The scattering length of the finite-range potential 1 + 3r² in the s wave, bounded by its Born series

In the continuum in three dimensions, H = −∇² + g v(r) (ħ = 1, mass ½), with v(r) = 1 + 3r² for r < 1 and v = 0 beyond. At zero energy and ℓ = 0 the radial function R approaches 1 − a/r. How tightly do N Born terms confine a at g = −0.86 and g = 25, and what changes with ℓ = 1?

Bounds are rounded outwards (lower ones down, upper ones up), as is the limit on the eigenvalues x, but coefficients in formulas go to the nearest. Percentages, except shares of μ, come from the printed numbers.

Expand R = Σ(−g)ⁿfₙ from the free solution f₀ = 1. Later orders are bounded and solve −fₙ₊₁″ − 2fₙ₊₁′/r = v fₙ with fₙ₊₁′(1) = −fₙ₊₁(1). Then a = m₀g − m₁g² + m₂g³ − …, with mₙ = fₙ₊₁(1).

v f₀ = 1 + 3r²
f₁ = 5/4 − r²/6 − 3r⁴/20
m₀ = 14/15 ≈ 0.9333333
v f₁ = 5/4 + 43r²/12 − 13r⁴/20 − 9r⁶/20
f₂ = 217/160 − 5r²/24 − 43r⁴/240 + 13r⁶/840 + r⁸/160
m₁ = 104/105 ≈ 0.9904762
v f₂ = 217/160 + 1853r²/480 − 193r⁴/240 − 877r⁶/1680 + 59r⁸/1120 + 3r¹⁰/160
f₃ = 292477/201600 − 217r²/960 − 1853r⁴/9600 + 193r⁶/10080 + 877r⁸/120960 − 59r¹⁰/123200 − r¹²/8320
m₂ = 714536/675675 ≈ 1.057514
m₃ ≈ 1.129582, m₄ ≈ 1.206602, m₅ ≈ 1.288877, m₆ ≈ 1.376763

These are moments of a positive measure μ on the eigenvalues x of the Birman–Schwinger kernel K = √v (−∇²)⁻¹ √v, and a = ∫ g dμ/(1 + gx). Here Tr K = 5/4 = 1.25 and Tr K² = 23/20 = 1.15, which exceeds each x², so 0 < x < 1/0.93. For g > −0.93, Jensen's inequality for dμ shows that (14g/15)/(1 + 52g/49) is below a for repulsion and above it for attraction. For x dμ it gives a ≤ 14g/15 − (104g²/105)/(1 + 89317g/83655). For (1 − 0.93x)dμ, whose mean is (m₁ − 0.93m₂)/(m₀ − 0.93m₁) = 19673/34320, it gives a ≥ 0.0261092g/(1 + 19673g/34320) + 0.907224g/(1 + 100g/93). With m₀m₂ − m₁² = 423568/70945875, m₀m₃ − m₁m₂ ≈ 0.0068337 and m₁m₃ − m₂² ≈ 0.00048739, the two-point Gauss rule sharpens the first formula to (14g/15 + 0.0778257g²)/(1 + 1.14461g + 0.0816362g²). Decimals are shown rounded, while these formulas, the Born sums and the bounds use unrounded ones. The tables use such rules for N moments, fixing nodes at the ends of the range as needed (Radau, Lobatto), and gaps are relative to a as found by direct integration.

At g = −0.86 the sector has no bound state, since 0.86 < 0.93:
N | Born sum | lower | upper | gap
1 | −0.8027 | −10.67 | −0.80 | 101%
2 | −1.535 | −10.54 | −9.18 | 14%
3 | −2.208 | −10.41 | −9.758 | 6.7%
4 | −2.826 | −10.08 | −9.80219 | 2.8%
5 | −3.393 | −9.8061 | −9.8024956 | 0.037%
6 | −3.915 | −9.802581 | −9.802502236 | 0.00080%
Direct integration (uncertified) gives −9.802502267, so the four-term sum misses by 71% and the Gauss rule by 0.0032%.

At g = 25 the series diverges, its radius being below m₀/m₁ ≈ 0.9423:
N | Born sum | lower | upper | gap
1 | 23.33 | 0.836 | 23.4 | 2520%
2 | −595.7 | 0.847 | 1.131 | 32%
3 | 15930 | 0.856 | 0.979 | 14%
4 | −425300 | 0.8925 | 0.970 | 8.7%
5 | 1.136×10⁷ | 0.8927 | 0.8977 | 0.56%
6 | −3.033×10⁸ | 0.89579 | 0.8976 | 0.20%
7 | 8.100×10⁹ | 0.89580 | 0.895939 | 0.016%
Direct integration (uncertified) gives 0.895909, so the upper bound has 96% of the slack at N = 4. The hard sphere's a ≤ 1 beats the upper bound up to N = 2.

With ℓ = 1, R approaches r − a/r², R/r = Σ(−g)ⁿfₙ, f₀ = 1 and −fₙ₊₁″ − 4fₙ₊₁′/r = v fₙ with fₙ₊₁′(1) = −3fₙ₊₁(1):
v f₀ = 1 + 3r²
f₁ = 5/12 − r²/10 − 3r⁴/28
m₀ = 22/105 ≈ 0.2095238
v f₁ = 5/12 + 23r²/20 − 57r⁴/140 − 9r⁶/28
f₂ = 1303/10080 − r²/24 − 23r⁴/560 + 19r⁶/2520 + 9r⁸/2464
m₁ = 40/693 ≈ 0.05772006
v f₂ = 1303/10080 + 1163r²/3360 − 93r⁴/560 − 583r⁶/5040 + 971r⁸/36960 + 27r¹⁰/2464
f₃ = 249631/6652800 − 1303r²/100800 − 1163r⁴/94080 + 31r⁶/10080 + 53r⁸/40320 − 971r¹⁰/4804800 − 3r¹²/49280
m₂ = 77384/4729725 ≈ 0.01636120
m₃ ≈ 0.004658736
Now Tr K = 5/12 ≈ 0.41667 and Tr K² = 107/1260 ≈ 0.084921, so 0 < x < 1/3.4. For g > −3.4, 0.0285970g/(1 + 24736g/156975) + 0.180927g/(1 + 5g/17) ≤ a ≤ 22g/105 − (40g²/693)/(1 + 9673g/34125). At g = −0.86 that is −0.236729 ≤ a ≤ −0.236641, around the integrated −0.23666257, a gap of 0.037% instead of 6.7%. The Gauss rule (22g/105 + 0.0112395g²)/(1 + 0.329125g + 0.0125805g²) gives a ≤ −0.23666245. Numerically, the largest x is 1/3.508 instead of 1/0.9362, and its share of μ 96% instead of 99%.